Bazley against Temple for masses 1.2, 1 and 50 and charges −3/2, −1 and 4

In the 3D continuum (ħ = 1), three particles with masses 1.2, 1 and 50 and charges −3/2, −1 and 4 have
H = 5p₁²/12 + p₂²/2 + p₃²/100 + 3/(2r₁₂) − 6/r₁₃ − 4/r₂₃.
E is the bottom of the spectrum at zero total momentum.

Final and intermediate bounds are rounded outwards (lower ones down, upper ones up), with the masses around a fixed centre rounded up. Gaps come from the printed bounds.

1. Bazley's projection. Since p₃² = (p₁ + p₂)² = p₁²/2 − p₂² + 2((1/2)p₁ + p₂)², the kinetic energy is at least that of masses 1.19 and 1.03 around a fixed centre. Without 3/(2r₁₂) the ground state is exp(−7.14r₁₃ − 4.12r₂₃), at −21.42 − 8.24 = −29.66, and the next level is 6.18 higher. That alone gives E ≥ −29.66. The bare ground state has ⟨r₁₂⟩ = 3/14.28 + 3/8.24 − (3·7.14² + 7·7.14·4.12 + 3·4.12²)/(2·11.26³) ≤ 0.4307, so by Cauchy–Schwarz 3/(2r₁₂) is at least (3/2)/0.4307 times its projector. That lifts this one state and leaves the next level where it is.
E ≥ −29.66 + min((3/2)/0.4307, 6.18) ≥ −26.178. It also shows that H's second level is at least −23.48.

2. Unscreened exponents. For ψ = exp(−7.03r₁₃ − 3.92r₂₃),
Hψ/ψ = −1355771/46875 − 2/(1875r₁₃) − 0.0016/r₂₃ + 3/(2r₁₂) − 0.551152·cos θ, with θ the angle at 3.
1/r₁₃ has mean and standard deviation 7.03, and 1/r₂₃ has 3.92; cos θ has mean 0 and variance 1/3. These are independent. Particle 2's cloud has the potential 1/r − (3.92 + 1/r)e^(−7.84r), and ⟨1/r₁₂²⟩ = ∫k dk/((1 + k²/197.6836)(1 + k²/61.4656))².
⟨1/r₁₂⟩ = 7.03·3.92·(7.03² + 3·7.03·3.92 + 3.92²)/10.95³ ≈ 3.095092
⟨1/r₁₂²⟩ = 2·27.5576²·64.7873/34.0545² − 8·27.5576⁴·ln(7.03/3.92)/34.0545³ ≈ 16.61404, so Var(1/r₁₂) ≈ 7.0344
⟨1/(r₁₂r₁₃)⟩ = 7.03²·3.92·14.87/10.95² ≈ 24.02589, so their covariance is about 2.2674
⟨1/(r₁₂r₂₃)⟩ = 3.92²·7.03·17.98/10.95² ≈ 16.19903, so their covariance is about 4.0663
⟨cos θ/r₁₂⟩ = 27.5576²/10.95³ ≈ 0.57842
H's mean is −1355771/46875 − (2/1875)·7.03 − 0.0016·3.92 + (3/2)·3.095092, between −24.295 and −24.294, so E ≤ −24.294. Its variance, about ((2/1875)·7.03)² + (0.0016·3.92)² + 0.551152²/3 + (9/4)·7.0344 − 0.0032·2.2674 − 0.0048·4.0663 − 1.653456·0.57842, is at most 14.95.
Temple's inequality, mean − variance/(second level − mean), gives E ≥ −24.295 − 14.95/(24.294 − 23.48) ≥ −42.662.

3. Screened exponents. For ψ = exp(−6.9r₁₃ − 3r₂₃),
Hψ/ψ = −24.9036 − 0.112/r₁₃ − 0.94/r₂₃ + 3/(2r₁₂) − 0.414·cos θ.
1/r₁₃ has mean and standard deviation 6.9, and 1/r₂₃ has 3.
⟨1/r₁₂⟩ = 6.9·3·(6.9² + 3·6.9·3 + 3²)/9.9³ ≈ 2.5325152
⟨1/r₁₂²⟩ = 2·20.7²·56.61/38.61² − 8·20.7⁴·ln(6.9/3)/38.61³ ≈ 11.288084, so Var(1/r₁₂) ≈ 4.8745
⟨1/(r₁₂r₁₃)⟩ = 6.9²·3·12.9/9.9² ≈ 18.799174, so their covariance is about 1.3248
⟨1/(r₁₂r₂₃)⟩ = 3²·6.9·16.8/9.9² ≈ 10.644628, so their covariance is about 3.0471
⟨cos θ/r₁₂⟩ = 20.7²/9.9³ ≈ 0.44161
H's mean is −24.9036 − 0.112·6.9 − 0.94·3 + (3/2)·2.5325152, between −24.698 and −24.697, so E ≤ −24.697. Its variance, about (0.112·6.9)² + (0.94·3)² + 0.414²/3 + (9/4)·4.8745 − 0.336·1.3248 − 2.82·3.0471 − 1.242·0.44161, is at most 9.988.
Temple's inequality gives E ≥ −24.698 − 9.988/(24.697 − 23.48) ≥ −32.906.

Result: −26.178 ≤ E ≤ −24.697. Relative to the trial state's total binding, 24.697, the gaps are 20.1% (no repulsion), 6.0% (Bazley), 72.7% (Temple, unscreened exponents) and 33.2% (Temple, screened exponents). A large basis gives −24.776 (uncertified), 1.402 above the lower bound and 0.079 below the upper. By Eckart's inequality, the ground state's weight in exp(−6.9r₁₃ − 3r₂₃) is at least (24.697 − 23.48)/(26.178 − 23.48) ≥ 0.45.

Second case. Three particles with masses 1.2, 1 and 50 and charges −1, −1 and 6 have
H = 5p₁²/12 + p₂²/2 + p₃²/100 + 1/r₁₂ − 6/r₁₃ − 6/r₂₃.

1. Bazley's projection. Since p₃² = (p₁ + p₂)² = p₁²/5 − p₂²/4 + (5/4)(0.8p₁ + p₂)², the kinetic energy is at least that of masses 1.20 and 1.01 around a fixed centre. Without 1/r₁₂ the ground state is exp(−7.2r₁₃ − 6.06r₂₃), at −21.6 − 18.18 = −39.78, and the next level is 13.635 higher. That alone gives E ≥ −39.78. The bare ground state has ⟨r₁₂⟩ = 3/14.4 + 3/12.12 − (3·7.2² + 7·7.2·6.06 + 3·6.06²)/(2·13.26³) ≤ 0.3334, so by Cauchy–Schwarz 1/r₁₂ is at least 1/0.3334 times its projector.
E ≥ −39.78 + min(1/0.3334, 13.635) ≥ −36.781. It also shows that H's second level is at least −26.145.

2. Unscreened exponents. For ψ = exp(−7.03r₁₃ − 5.88r₂₃),
Hψ/ψ = −7259849/187500 − 2/(1875r₁₃) − 0.0024/r₂₃ + 1/r₁₂ − 0.826728·cos θ, with θ the angle at 3.
1/r₁₃ has mean and standard deviation 7.03, and 1/r₂₃ has 5.88; cos θ has mean 0 and variance 1/3. These are independent. Particle 2's cloud has the potential 1/r − (5.88 + 1/r)e^(−11.76r), and ⟨1/r₁₂²⟩ = ∫k dk/((1 + k²/197.6836)(1 + k²/138.2976))².
⟨1/r₁₂⟩ = 7.03·5.88·(7.03² + 3·7.03·5.88 + 5.88²)/12.91³ ≈ 3.99601
⟨1/r₁₂²⟩ = 2·41.3364²·83.9953/14.8465² − 8·41.3364⁴·ln(7.03/5.88)/14.8465³ ≈ 27.2955, so Var(1/r₁₂) ≈ 11.327
⟨1/(r₁₂r₁₃)⟩ = 7.03²·5.88·18.79/12.91² ≈ 32.7614, so their covariance is about 4.6694
⟨1/(r₁₂r₂₃)⟩ = 5.88²·7.03·19.94/12.91² ≈ 29.0792, so their covariance is about 5.5827
⟨cos θ/r₁₂⟩ = 41.3364²/12.91³ ≈ 0.79412
H's mean is −7259849/187500 − (2/1875)·7.03 − 0.0024·5.88 + 3.99601, between −34.745 and −34.744, so E ≤ −34.744. Its variance, about ((2/1875)·7.03)² + (0.0024·5.88)² + 0.826728²/3 + 11.327 − (4/1875)·4.6694 − 0.0048·5.5827 − 1.653456·0.79412, is at most 10.21.
Temple's inequality, mean − variance/(second level − mean), gives E ≥ −34.745 − 10.21/(34.744 − 26.145) ≥ −35.933.

3. Screened exponents. For ψ = exp(−6.8r₁₃ − 5.5r₂₃),
Hψ/ψ = −1054697/30000 − 74/(375r₁₃) − 0.39/r₂₃ + 1/r₁₂ − 0.748·cos θ.
1/r₁₃ has mean and standard deviation 6.8, and 1/r₂₃ has 5.5.
⟨1/r₁₂⟩ = 6.8·5.5·(6.8² + 3·6.8·5.5 + 5.5²)/12.3³ ≈ 3.792322
⟨1/r₁₂²⟩ = 2·37.4²·76.49/15.99² − 8·37.4⁴·ln(6.8/5.5)/15.99³ ≈ 24.59964, so Var(1/r₁₂) ≈ 10.218
⟨1/(r₁₂r₁₃)⟩ = 6.8²·5.5·17.8/12.3² ≈ 29.92198, so their covariance is about 4.1342
⟨1/(r₁₂r₂₃)⟩ = 5.5²·6.8·19.1/12.3² ≈ 25.96913, so their covariance is about 5.1114
⟨cos θ/r₁₂⟩ = 37.4²/12.3³ ≈ 0.75167
H's mean is −1054697/30000 − (74/375)·6.8 − 0.39·5.5 + 3.792322, between −34.852 and −34.851, so E ≤ −34.851. Its variance, about ((74/375)·6.8)² + (0.39·5.5)² + 0.748²/3 + 10.218 − (148/375)·4.1342 − 0.78·5.1114 − 1.496·0.75167, is at most 10.07.
Temple's inequality gives E ≥ −34.852 − 10.07/(34.851 − 26.145) ≥ −36.009.

4. Retuned exponents, aimed at Temple's bound. For ψ = exp(−6.9r₁₃ − 5.7r₂₃),
Hψ/ψ = −36.8835 − 0.112/r₁₃ − 0.186/r₂₃ + 1/r₁₂ − 0.7866·cos θ.
1/r₁₃ has mean and standard deviation 6.9, and 1/r₂₃ has 5.7.
⟨1/r₁₂⟩ = 6.9·5.7·(6.9² + 3·6.9·5.7 + 5.7²)/12.6³ ≈ 3.8947076
⟨1/r₁₂²⟩ = 2·39.33²·80.1/15.12² − 8·39.33⁴·ln(6.9/5.7)/15.12³ ≈ 25.934982, so Var(1/r₁₂) ≈ 10.76623
⟨1/(r₁₂r₁₃)⟩ = 6.9²·5.7·18.3/12.6² ≈ 31.281173, so their covariance is about 4.407691
⟨1/(r₁₂r₂₃)⟩ = 5.7²·6.9·19.5/12.6² ≈ 27.535459, so their covariance is about 5.335626
⟨cos θ/r₁₂⟩ = 39.33²/12.6³ ≈ 0.7732791
H's mean is −36.8835 − 0.112·6.9 − 0.186·5.7 + 3.8947076, between −34.822 and −34.821, so E ≤ −34.821. Its variance, about (0.112·6.9)² + (0.186·5.7)² + 0.7866²/3 + 10.76623 − 0.224·4.407691 − 0.372·5.335626 − 1.5732·0.7732791, is at most 8.506.
Temple's inequality gives E ≥ −34.822 − 8.506/(34.821 − 26.145) ≥ −35.803.

Result: −35.803 ≤ E ≤ −34.851. Relative to the trial state's total binding, 34.851, the gaps are 14.1% (no repulsion), 5.5% (Bazley), 3.1% (Temple, unscreened exponents), 3.3% (Temple, screened exponents) and 2.7% (Temple, retuned exponents). A large basis gives −34.901 (uncertified). By Eckart's inequality, the ground state's weight in exp(−6.8r₁₃ − 5.5r₂₃) is at least (34.851 − 26.145)/(35.803 − 26.145) ≥ 0.901.